Euler–Rayleigh sums for a finite-range well in three dimensions

(a) A particle in three dimensions has H = p² − λv, with ħ = 1, v = 1 for r < 1 and v = 0 beyond. Enclose the coupling λ₁ above which it has a negative level with angular momentum ℓ = 1. Also bound the next such coupling λ₂ with the same symmetry.
(b) As in (a), with ℓ = 2.
(c) As in (a), with ℓ = 3.

Bounds are rounded outwards (lower ones down, upper ones up). Gaps and percentages come from the rounded numbers as printed.

(a) Writing ψ = rYf(r), with Y a spherical harmonic, makes f a radial function in 5 dimensions, with ∇²f = f″ + 4f′/r and weight r⁴. At zero energy f ∝ 1/r³ outside, so f′(1) = −3f(1). The regular solution of −∇²f = λvf is Σ(−λ)ᵏfₖ, with f₀ = 1, and each rⁿ in vfₖ puts rⁿ⁺²/((n + 2)(n + 5)) into fₖ₊₁. With cₖ = fₖ(1) + fₖ′(1)/3, Σ(−λ)ᵏcₖ is entire of order ½ and equals Π(1 − λ/λⱼ). Newton's identities give sₖ = Σλⱼ⁻ᵏ, and sₖ^(−1/k) < λ₁ < sₖ₋₁/sₖ.

Order 1:
  f₁ = r²/10
  c₁ = 1/6
  s₁ = c₁ = 1/6
so λ₁ ≥ 6.

Order 2:
  f₂ = r⁴/280
  c₂ = 1/120
  s₂ = c₁s₁ − 2c₂ = 1/36 − 1/60 = 1/90
so λ₁ ≥ 9.48 and λ₁ ≤ 15.

Order 3:
  f₃ = r⁶/15120
  c₃ = 1/5040
  s₃ = c₁s₂ − c₂s₁ + 3c₃ = 1/540 − 1/720 + 1/1680 = 1/945
so λ₁ ≥ 9.813 and λ₁ ≤ 10.5.

Order 4:
  f₄ = r⁸/1330560
  c₄ = 1/362880
  s₄ = c₁s₃ − c₂s₂ + c₃s₁ − 4c₄ = 1/5670 − 1/10800 + 1/30240 − 1/90720 = 1/9450
so λ₁ ≥ 9.859 and λ₁ ≤ 10.

Order 5:
  f₅ = r¹⁰/172972800
  c₅ = 1/39916800
  s₅ = c₁s₄ − c₂s₃ + c₃s₂ − c₄s₁ + 5c₅ = 1/56700 − 1/113400 + 1/453600 − 1/2177280 + 1/7983360 = 1/93555
so λ₁ ≥ 9.8676 and λ₁ ≤ 9.9.

So 9.8676 ≤ λ₁ ≤ 9.9000, a gap of 0.33% of λ₁ itself. Numerically (uncertified) λ₁ ≈ 9.86960. On the same scale the lower bounds 6.0000, 9.4800, 9.8130, 9.8590 and 9.8676 miss it by 39%, 3.9%, 0.57%, 0.11% and 0.020%, and the upper bounds 15.0000, 10.5000, 10.0000 and 9.9000 by 52%, 6.4%, 1.3% and 0.31%.

Removing the first term from s₂, which works best, gives λ₂ ≥ (1/90 − 1/9.9²)^(−1/2) ≥ 33.1, against about 39.5 (uncertified).

(b) Writing ψ = r²Yf(r), with Y a spherical harmonic, makes f a radial function in 7 dimensions, with ∇²f = f″ + 6f′/r and weight r⁶. At zero energy f ∝ 1/r⁵ outside, so f′(1) = −5f(1). The regular solution of −∇²f = λvf is Σ(−λ)ᵏfₖ, with f₀ = 1, and each rⁿ in vfₖ puts rⁿ⁺²/((n + 2)(n + 7)) into fₖ₊₁. With cₖ = fₖ(1) + fₖ′(1)/5, Σ(−λ)ᵏcₖ is entire of order ½ and equals Π(1 − λ/λⱼ).

Order 1:
  f₁ = r²/14
  c₁ = 1/10
  s₁ = c₁ = 1/10
so λ₁ ≥ 10.

Order 2:
  f₂ = r⁴/504
  c₂ = 1/280
  s₂ = c₁s₁ − 2c₂ = 1/100 − 1/140 = 1/350
so λ₁ ≥ 18.7 and λ₁ ≤ 35.

Order 3:
  f₃ = r⁶/33264
  c₃ = 1/15120
  s₃ = c₁s₂ − c₂s₁ + 3c₃ = 1/3500 − 1/2800 + 1/5040 = 1/7875
so λ₁ ≥ 19.89 and λ₁ ≤ 22.5.

Order 4:
  f₄ = r⁸/3459456
  c₄ = 1/1330560
  s₄ = c₁s₃ − c₂s₂ + c₃s₁ − 4c₄ = 1/78750 − 1/98000 + 1/151200 − 1/332640 = 37/6063750
so λ₁ ≥ 20.12 and λ₁ ≤ 20.811.

Order 5:
  f₅ = r¹⁰/518918400
  c₅ = 1/172972800
  s₅ = c₁s₄ − c₂s₃ + c₃s₂ − c₄s₁ + 5c₅ = 37/60637500 − 1/2205000 + 1/5292000 − 1/13305600 + 1/34594560 = 59/197071875
so λ₁ ≥ 20.172 and λ₁ ≤ 20.382.

So 20.172 ≤ λ₁ ≤ 20.382, a gap of 1.0% of λ₁ itself. Numerically (uncertified) λ₁ ≈ 20.1907. On the same scale the lower bounds 10.000, 18.700, 19.890, 20.120 and 20.172 miss it by 50%, 7.4%, 1.5%, 0.35% and 0.093%, and the upper bounds 35.000, 22.500, 20.811 and 20.382 by 73%, 11%, 3.1% and 0.95%.

Removing the first term from s₃, which works best, gives λ₂ ≥ (1/7875 − 1/20.382³)^(−1/3) ≥ 48.2, against about 59.7 (uncertified).

(c) Writing ψ = r³Yf(r), with Y a spherical harmonic, makes f a radial function in 9 dimensions, with ∇²f = f″ + 8f′/r and weight r⁸. At zero energy f ∝ 1/r⁷ outside, so f′(1) = −7f(1). The regular solution of −∇²f = λvf is Σ(−λ)ᵏfₖ, with f₀ = 1, and each rⁿ in vfₖ puts rⁿ⁺²/((n + 2)(n + 9)) into fₖ₊₁. With cₖ = fₖ(1) + fₖ′(1)/7, Σ(−λ)ᵏcₖ is entire of order ½ and equals Π(1 − λ/λⱼ).

Order 1:
  f₁ = r²/18
  c₁ = 1/14
  s₁ = c₁ = 1/14
so λ₁ ≥ 14.

Order 2:
  f₂ = r⁴/792
  c₂ = 1/504
  s₂ = c₁s₁ − 2c₂ = 1/196 − 1/252 = 1/882
so λ₁ ≥ 29.6 and λ₁ ≤ 63.

Order 3:
  f₃ = r⁶/61776
  c₃ = 1/33264
  s₃ = c₁s₂ − c₂s₁ + 3c₃ = 1/12348 − 1/7056 + 1/11088 = 1/33957
so λ₁ ≥ 32.38 and λ₁ ≤ 38.5.

Order 4:
  f₄ = r⁸/7413120
  c₄ = 1/3459456
  s₄ = c₁s₃ − c₂s₂ + c₃s₁ − 4c₄ = 1/475398 − 1/444528 + 1/465696 − 1/864864 = 47/55621566
so λ₁ ≥ 32.98 and λ₁ ≤ 34.86.

Order 5:
  f₅ = r¹⁰/1260230400
  c₅ = 1/518918400
  s₅ = c₁s₄ − c₂s₃ + c₃s₂ − c₄s₁ + 5c₅ = 47/778701924 − 1/17114328 + 1/29338848 − 1/48432384 + 1/103783680 = 73/2920132215
so λ₁ ≥ 33.144 and λ₁ ≤ 33.802.

So 33.144 ≤ λ₁ ≤ 33.802, a gap of 2.0% of λ₁ itself. Numerically (uncertified) λ₁ ≈ 33.2175. On the same scale the lower bounds 14.000, 29.600, 32.380, 32.980 and 33.144 miss it by 58%, 11%, 2.5%, 0.71% and 0.22%, and the upper bounds 63.000, 38.500, 34.860 and 33.802 by 90%, 16%, 4.9% and 1.8%.

Removing the first term from s₃, which works best, gives λ₂ ≥ (1/33957 − 1/33.802³)^(−1/3) ≥ 65.5, against about 82.7 (uncertified).